Sum-rule bounds on the π polarizability of tropone

Tropone, C₇H₆O, is the planar ring C(O)–CH–CH–CH–CH–CH–CH, numbered 1 to 7 in that order, with O8 on C1. The ring atoms lie on a circle in the yz plane, with z pointing from its centre to C1 and numbers increasing from +z towards +y, and outside bonds are radial. Its bonds, and their symmetric copies, are C1–C2 = 1.47, C2–C3 = 1.37, C3–C4 = 1.43, C4–C5 = 1.37, C1–O8 = 1.24 and C–H = 1.09 Å. Ĥ is the Coulomb Hamiltonian of 8 π electrons (48 more are frozen) in 8 orbitals: π₁² π₂² π₃² π₄² of Hartree–Fock (RHF) in cc-pVDZ, and the 4 virtual π combinations closest to the STO-3G space. Its rounded integrals define a finite-basis problem, not the continuum one. Energies are in Eh, with totals counted from E(RHF) = −343.411 Eh. The Fock levels are π₁ −0.544 (31% on C1), π₂ −0.470 (24% each on C4 and C5), π₃ −0.402 (27% each on C3 and C6), π₄ −0.313, π₅ 0.132 (23% each on C2 and C7), π₆ 0.164 (27% on C1), π₇ 0.397 (26% each on C4 and C5) and π₈ 0.412 (34% on C1). Percentages are uncertified weights of orbitals on atoms and, below, of vectors in excitations i → a of the RHF determinant (only the largest are listed).

ψ is the lowest of 900 ¹A₁ states (in C₂v). An excited state n, at ω above it, has strength s = |⟨n|Z|ψ⟩|², where Z sums the electrons' coordinates. Bound α_zz = 2Σs/ω, and likewise α_yy, in atomic units, from the sums m_k = Σsωᵏ, which are expectation values in ψ, and a sharp floor under ω. Bounds are rounded outwards. Widths are taken from the printed bounds; other table entries, intermediate steps and diagnostics use unrounded values.

Z takes ψ into 899 excited ¹A₁ states, as 50% π₄ → π₆ and 26% π₃ → π₅. The lowest (36% π₄ → π₆) has ω ≥ Δ = 0.249. Both ψ and Δ come from an untimed diagonalization, and are then verified. The sums are m₀ = 7.71191, m₁ = 2.96755, m₂ = 1.20306 and m₃ = 0.528011. Putting every ω at Δ gives Unsöld's α_zz ≤ 2m₀/Δ = 15.424/0.249 ≈ 62.0. The mean is a₁ = m₁/m₀ = 0.38480, so by convexity α_zz ≥ 15.424/0.38480 ≈ 40.0. With the variance b₁² = m₂/m₀ − a₁² ≈ 0.00793, the worst case is a 2×2 matrix with elements a₁, b₁ and a* that has one level at Δ. That needs a* = 0.249 + 0.00793/(0.38480 − 0.249) ≈ 0.3074, so α_zz ≤ 15.424/(0.38480 − 0.00793/0.3074) ≈ 43.0. From m₃ the true element is a₂ ≈ 0.6794, and 15.424/(0.38480 − 0.00793/0.6794) ≈ 41.33 is a lower bound again. In general the sums through m_2k fix k Lanczos steps, and α_zz = 2m₀/(a₁ − b₁²/(a₂ − b₂²/…)). As the derivatives of 1/ω alternate in sign, this is too low when cut off after a_k (Gauss), and too high when closed by the a* that puts a pole at Δ (Radau):
k | a_k | b_k | a* | α_zz ≥ | ≤ | width/middle
1 | 0.3848 | 0.08904 | 0.3074 | 40.0 | 43.0 | 7.2%
2 | 0.6794 | 0.2960 | 0.4845 | 41.33 | 41.82 | 1.2%
3 | 0.9398 | 0.3782 | 0.5632 | 41.542 | 41.638 | 0.23%
4 | 1.008 | 0.4757 | 0.7576 | 41.587 | 41.612 | 0.060%
5 | 1.323 | 0.6151 | 0.9188 | 41.5985 | 41.6059 | 0.018%

The 5 steps take 5 ms. At k = 2, Gauss puts the rounded strengths 7.156 at 0.360 and 0.556 at 0.704, and Radau 1.102 at 0.249, 6.462 at 0.396 and 0.149 at 0.904. The uncertified spectrum's main lines are 3.41 at 0.338 (39% π₄ → π₆), 0.983 at 0.356 (23% π₂ → π₆) and 1.71 at 0.431 (38% π₃ → π₅). Radau's pole at Δ gives 21% of its bound, but the real level only 5.6% of α_zz. The upper side has 44% of the unrounded slack. The oscillator strengths sum to 2m₁ = 5.94, against 8 active electrons.

Y takes ψ into 864 excited ¹B₂ states, as 33% π₄ → π₅, 24% π₃ → π₆ and 19% π₂ → π₅. The lowest (49% π₄ → π₅) has ω ≥ Δ = 0.252. Here m₀ = 4.067, so α_yy ≤ 8.134/0.252 ≈ 32.3, and then:
k | a_k | b_k | a* | α_yy ≥ | ≤ | width/middle
1 | 0.4189 | 0.09785 | 0.3094 | 19.4 | 21.0 | 7.9%
2 | 0.6014 | 0.3022 | 0.5648 | 20.18 | 20.49 | 1.5%
3 | 0.9236 | 0.4295 | 0.7661 | 20.340 | 20.414 | 0.36%
4 | 1.135 | 0.5075 | 0.9505 | 20.383 | 20.402 | 0.093%

By each table's last row, the difference α_zz − α_yy lies in [21.1965, 21.2229], and its sign is settled at k = 1. At a frequency ν < 0.249, 2/ω becomes 1/(ω − ν) + 1/(ω + ν). At k = 5, the ν² coefficient of α_zz lies in [328.4, 330.1], and α_zz(ν) in:
ν | k = 1 | k = 2 | k = 5
0.075 | [41.6, 45.6] | [43.15, 43.91] | [43.539, 43.561]
0.15 | [47.2, 56.8] | [49.7, 52.4] | [50.79, 50.96]
0.22 | [59.5, 117.2] | [65.2, 87.9] | [69.6, 73.9]